Bounds on the spin states of ions of spin 1/2 and 3/2 joined by a ligand at 135°

The cluster has six orbitals and eight electrons, with model parameters in eV:
- ion A: orbital d₁ at ε = −2; U = 4
- ligand L: orbitals x and y at ε = −6; U = 3, J = 0.6
- ion B: orbitals d₁, d₂ and d₃ at ε = −7.6; U = 4, J = 0.6
Each atom has Σ εᵢnᵢ + U Σ nᵢ↑nᵢ↓, plus Kanamori's (U − 5J/2)nᵢnⱼ − 2J Sᵢ·Sⱼ + J(c†ᵢ↑c†ᵢ↓cⱼ↓cⱼ↑ + h.c.) for each pair of its orbitals. The hopping −t Σσ (c†ᵢσ cⱼσ + h.c.) has t = 1.11 for A(d₁)–L(x); t = −1.11 for B(d₁)–L(x); t = 0.46 for A(d₁)–L(y) and B(d₁)–L(y).

E(S) is this finite model's lowest energy with total spin S, measured from −30.2 eV, the rounded minimum without hopping. Which spin is lowest, and how much of the Hilbert space does a proof need?

Bounds are rounded outwards (lower ones down, upper ones up, after a tiny safety margin that can shift even round values). Unless stated otherwise, differences and percentages come from the printed numbers.

Write n(s) for an atom with n electrons and spin s. The atomic multiplets used below are
- A: 0(0) at 0; 1(1/2) at −2; 2(0) at 0
- L: 2(1) at −10.8; 2(0) at −9.6 and −8.4; 3(1/2) at −12; 4(0) at −12
- B: 2(1) at −13; 3(3/2) at −16.2; 3(1/2) at −14.4; 4(1) at −14.2; 4(0) at −13

Sort the states of spin S into classes by the multiplet on each atom. If a state's parts have lengths xₖ, then ⟨H⟩ ≥ Σ fₖxₖ² − 2Σ τₖₗxₖxₗ, where fₖ is class k's atomic energy and τₖₗ, for l < k, is the norm of the hopping between two classes. So this comparison matrix's lowest eigenvalue bounds E(S) from below. H also conserves the parity of the electron count in each of {A(d₁), L(x), L(y), B(d₁)}, B(d₂) and B(d₃), so each parity sector can have its own matrix, and E(S) is at least the least of their bounds. Numerically a lowest state lies in (even, odd, odd) for S = 1 and 2. There the matrix has 12 classes for S = 1 and four classes for S = 2.

class | A L B | f | τ to earlier rows, S = 1 | τ to earlier rows, S = 2 | x² at the bound, S = 1 | true weight
1 | 1(1/2) 4(0) 3(3/2) | 0 | – | – | 0.433 | 0.649
2 | 1(1/2) 4(0) 3(1/2) | 1.8 | – | no such state | 0.067 | 0.001
3 | 1(1/2) 3(1/2) 4(1) | 2 | 1.20 to 1, 1.20 to 2 | 1.20 to 1 | 0.264 | 0.163
4 | 2(0) 3(1/2) 3(3/2) | 2 | 1.20 to 1 | 1.20 to 1 | 0.124 | 0.150
5 | 1(1/2) 3(1/2) 4(0) | 3.2 | 1.20 to 2 | no such state | 0.005 | <10⁻⁵
6 | 2(0) 3(1/2) 3(1/2) | 3.8 | 1.20 to 2 | no such state | 0.020 | 0.002
7 | 0(0) 4(0) 4(1) | 4 | 1.70 to 3 | no such state | 0.024 | 0.009
8 | 2(0) 2(1) 4(1) | 5.2 | 1.20 to 3, 0.694 to 4, 0.981 to 6 | 1.20 to 3, 1.20 to 4 | 0.022 | 0.003
9 | 2(0) 4(0) 2(1) | 5.2 | 1.39 to 4, 0.981 to 6 | no such state | 0.009 | 0.005
10 | 2(0) 2(0) 4(1) | 6.4 | 1.20 to 3, 0.981 to 4, 0.694 to 6 | no such state | 0.018 | 0.012
11 | 2(0) 2(1) 4(0) | 6.4 | 1.20 to 5, 1.20 to 6 | no such state | 0.001 | <10⁻⁵
12 | 2(0) 2(0) 4(1) | 7.6 | 1.20 to 3, 0.981 to 4, 0.694 to 6 | no such state | 0.013 | 0.006

With their entries unrounded, the matrices' lowest eigenvalues are at least −1.584 and −1.096. Next, keep all states below a cut in f. Alone they give an upper bound. Keeping their coupling to the rest, whose own block is replaced by floors from its comparison matrix, gives a lower bound. For S = 1 the cuts keep 1, 20, 60 and 96 of 105 states. The last row is a verified diagonalization, and the others took 0.2 s in all.

method | E(1) | E(2)
classes by charge alone | ≥ −1.868 | ≥ −1.121
classes by multiplet | ≥ −1.939 | ≥ −1.121
classes by multiplet and parity | ≥ −1.584 | ≥ −1.096
cut at 1 eV | [−1.584, 0.001] | [−1.096, 0.001]
cut at 3 eV | [−1.584, −0.971] | [−1.037, −0.971]
cut at 6 eV | [−1.166, −1.041] | [−1.037, −1.036]
cut at 10 eV | [−1.166, −1.165] | [−1.037, −1.036]
all states | [−1.1654, −1.1653] | [−1.0365, −1.0364]

For S = 1 the multiplet bound in the sector shown misses the last row's upper end by 0.4187 eV, or 36% of |E(1)|, which measures the gain from hopping. Making the true state's couplings between classes all negative accounts for 0.4% of the unrounded slack; that part is interference around loops of classes. Finer classes needn't help: for S = 1, splitting the charge classes by multiplet lowers the bound. The ground state is a triplet, as the same diagonalization puts the spins not shown at or above −0.06 eV, and the quintet is 128.8 to 129.0 meV higher. Given its upper bound, the rows down to classes by charge alone already exclude the other spin shown.

With every hopping scaled, the bound by multiplet and parity and a numerical eigenvector give these brackets.

factor | E(1) | E(2) | width/|E(1)|
0.25 | [−0.0918, −0.0883] | [−0.08788, −0.08718] | 4.0%
0.5 | [−0.382, −0.334] | [−0.3285, −0.3203] | 14%
1.5 | [−3.271, −2.287] | [−2.056, −1.913] | 43%
2 | [−5.151, −3.584] | [−3.108, −2.867] | 44%